Casimir bounds for Cu₁₃ as a gyroelongated hexagonal pyramid

All 13 sites are Cu²⁺ (s = 1/2). H = Σ J Sᵢ·Sⱼ over 30 bonds (model values, cm⁻¹):
J = 60 on 7–8, 7–12, 8–9, 9–10, 10–11, 11–12
J = 40 on the path 1–2–…–7, 1–6, 1–7, 1–8, 1–13, 2–8, 2–9, 2–13, 3–9, 3–10, 3–13, 4–10, 4–11, 4–13, 5–11, 5–12, 5–13, 6–12, 6–13
Bound E₀, the lowest of its 8192 energies, by splitting H into solvable pieces.

Bounds are rounded outwards (lower ones down, upper ones up). Gaps, the slack and its shares come from the printed numbers.

If H is a sum of pieces, E₀ is at least the sum of their lowest eigenvalues. S(A) sums the spins on the sites A, so S(A)² = Σ s(s+1) + 2Σ Sᵢ·Sⱼ. Two such spins of sizes a and b, coupled to c (written a ⊗ b → c), have S(A)·S(B) = [c(c+1) − a(a+1) − b(b+1)]/2. Images are under the 12 symmetries generated by (2 6)(3 5)(7 8)(9 12)(10 11) and (1 2 3 4 5 6)(7 8 9 10 11 12).

Minimizing each bond, E₀ ≥ −24×40×(1/2)×(1/2 + 1) − 6×60×(1/2)×(1/2 + 1) = −990. That would need S₁₃·S(1…6) = −6×0.75 = −4.5, below its minimum −2.

A star is a site with some of its neighbours. A linear program shares the couplings among stars:
  20 S₁₃·S(1…6) ≥ −20×(1/2)×(3 + 1) = −40
  10 S₁·S(2,6,7,13) ≥ −10×(1/2)×(2 + 1) = −15 [12 images]
  30 S₇·S(1,6,8,12) ≥ −30×(1/2)×(2 + 1) = −45 [6 images]
Pairs in several pieces get their full J: 4×10 = 40 on 1–2; 30 + 10 = 40 on 1–7; 20 + 2×10 = 40 on 1–13; 2×30 = 60 on 7–8 (and pairs equivalent by symmetry). So E₀ ≥ −40 − 12×15 − 6×45 = −490. No weights do better: ⟨Sᵢ·Sⱼ⟩ = −11/24 on 1–2; −0.25 on 1–7; −1/3 on 1–13; −0.5 on 7–8 (and images) obeys all such inequalities at this energy. But it makes S(1,2,13)² = 2.25 + 2×(−11/24 − 2×1/3) = 0, below its minimum 0.75.

Adding triangles:
  10 S₁·S(2,6) ≥ −10×(1/2)×(1 + 1) = −10; likewise S₂·S(1,3), S₃·S(2,4), S₄·S(3,5), S₅·S(4,6) and S₆·S(1,5)
  10 S(1,2,13)² ≥ 10×(1/2)×(3/2) = 7.5; likewise S(1,6,13)², S(2,3,13)², S(3,4,13)², S(4,5,13)² and S(5,6,13)²
  20 S(1,7,8)² ≥ 20×(1/2)×(3/2) = 15; likewise S(2,8,9)², S(3,9,10)², S(4,10,11)², S(5,11,12)² and S(6,7,12)²
  10 S₇·S(8,12) ≥ −10×(1/2)×(1 + 1) = −10; likewise S₈·S(7,9), S₉·S(8,10), S₁₀·S(9,11), S₁₁·S(10,12) and S₁₂·S(7,11)
Pairs in several pieces get their full J: 20 + 2×10 = 40 on 1–2; 2×20 = 40 on 1–13; 40 + 2×10 = 60 on 7–8 (and pairs equivalent by symmetry). Subtract the squares' s(s+1) terms, 540×0.75 = 405. So E₀ ≥ −6×10 + 6×7.5 + 6×15 − 6×10 − 405 = −390. Bicliques such as S(1,2)·S(8,13) gain nothing.

Any state's mean energy bounds E₀ from above. A collinear state with 2, 4, 6, 7, 9, 11 down frustrates 1–8, 1–13, 2–9, 3–10, 3–13, 4–11, 5–12, 5–13, 6–7 and gives −6×15 − 15×10 + 9×10 = −150. In a coupled state Sᵢ acts as gᵢS(A) (projection theorem), with g = 1 at first. Joining A to B adds the energy K times the product S(A)·S(B), where K = Σ J gᵢgⱼ over the bonds between them:
  Align S(1,3,5) to 3/2: g = 1/3.
  Align S(2,4,6) to 3/2: g = 1/3.
  Align S(8,12) to 1: g = 1/2.
  Align S(9,11) to 1: g = 1/2.
  S₇ with S(8,12), 1/2 ⊗ 1 → 1/2: product (0.75 − 0.75 − 2)/2 = −1, K = 2×60×(1/2) = 60, energy −60; g scales by (0.75 − 1)/0.75 = −1/3 and 4/3.
  S(7,8,12) with S(9,11), 1/2 ⊗ 1 → 1/2: product (0.75 − 0.75 − 2)/2 = −1, K = 2×60×(1/2)×(2/3) = 40, energy −40; g scales by (0.75 − 1)/0.75 = −1/3 and 4/3.
  S(7,8,9,11,12) with S₁₀, 1/2 ⊗ 1/2 → 0: product (0 − 0.75 − 0.75)/2 = −0.75, K = 2×60×(2/3) = 80, energy −60.
  S(1,3,5) with S(2,4,6), 3/2 ⊗ 3/2 → 1: product (2 − 3.75 − 3.75)/2 = −2.75, K = 6×40×(1/3)×(1/3) = 80/3, energy −220/3; g scales by 1/2 and 1/2.
  S(1…6) with S₁₃, 1 ⊗ 1/2 → 1/2: product (0.75 − 2 − 0.75)/2 = −1, K = 6×40×(1/6) = 40, energy −40.
So E₀ ≤ −2×60 − 2×40 − 220/3 = −820/3, with S = 1/2 carried by S(1…6,13).

method | certified E₀ | relative gap to −300.59
30 bonds | ≥ −990.00 | 229%
+ 279 stars | ≥ −490.00 | 63%
+ 18 triangles | ≥ −390.00 | 30%
+ 24 bicliques | ≥ −390.00 | 30%
+ mixtures of S(A)², S(B)², S(A)·S(B) on pairs, ≤ 6 connected sites, stars or bicliques (0.1 s) | ≥ −344.56 | 15%
SDP, ⟨O†O⟩ ≥ 0 for O linear in the spins (11 moments, <0.1 s) | ≥ −477.01 | 59%
SDP, O quadratic (216 moments, 0.3 s) | ≥ −316.95 | 5.4%
collinear | ≤ −150.00 | 50%
coupled | ≤ −273.33 | 9.1%
diagonalization (blocks ≤ 572, 0.2 s) | −300.60 to −300.59 | 0

Uncertified ⟨Sᵢ·Sⱼ⟩, averaged over images, in the ground state (coupled state in brackets): −0.339 (−0.306) on 1–2, −0.037 (0.000) on 1–7, −0.166 (−0.167) on 1–13, −0.449 (−0.444) on 7–8. The last split's slack, −300.59 + 390 = 89.41, divides among its pieces by how far their means in that state (from unrounded correlations) exceed their minima:
piece | mean | minimum | share with images
20 S(1,7,8)² | 24.1 | 15 | 61%
10 S₁·S(2,6) | −6.8 | −10 | 21%
10 S(1,2,13)² | 9.1 | 7.5 | 11%
10 S₇·S(8,12) | −9.0 | −10 | 7%

Diagonalization finds S = 1/2 for the ground state. It puts other total spins, led by 3/2, above −256.06, so at least 44.53 cm⁻¹ higher.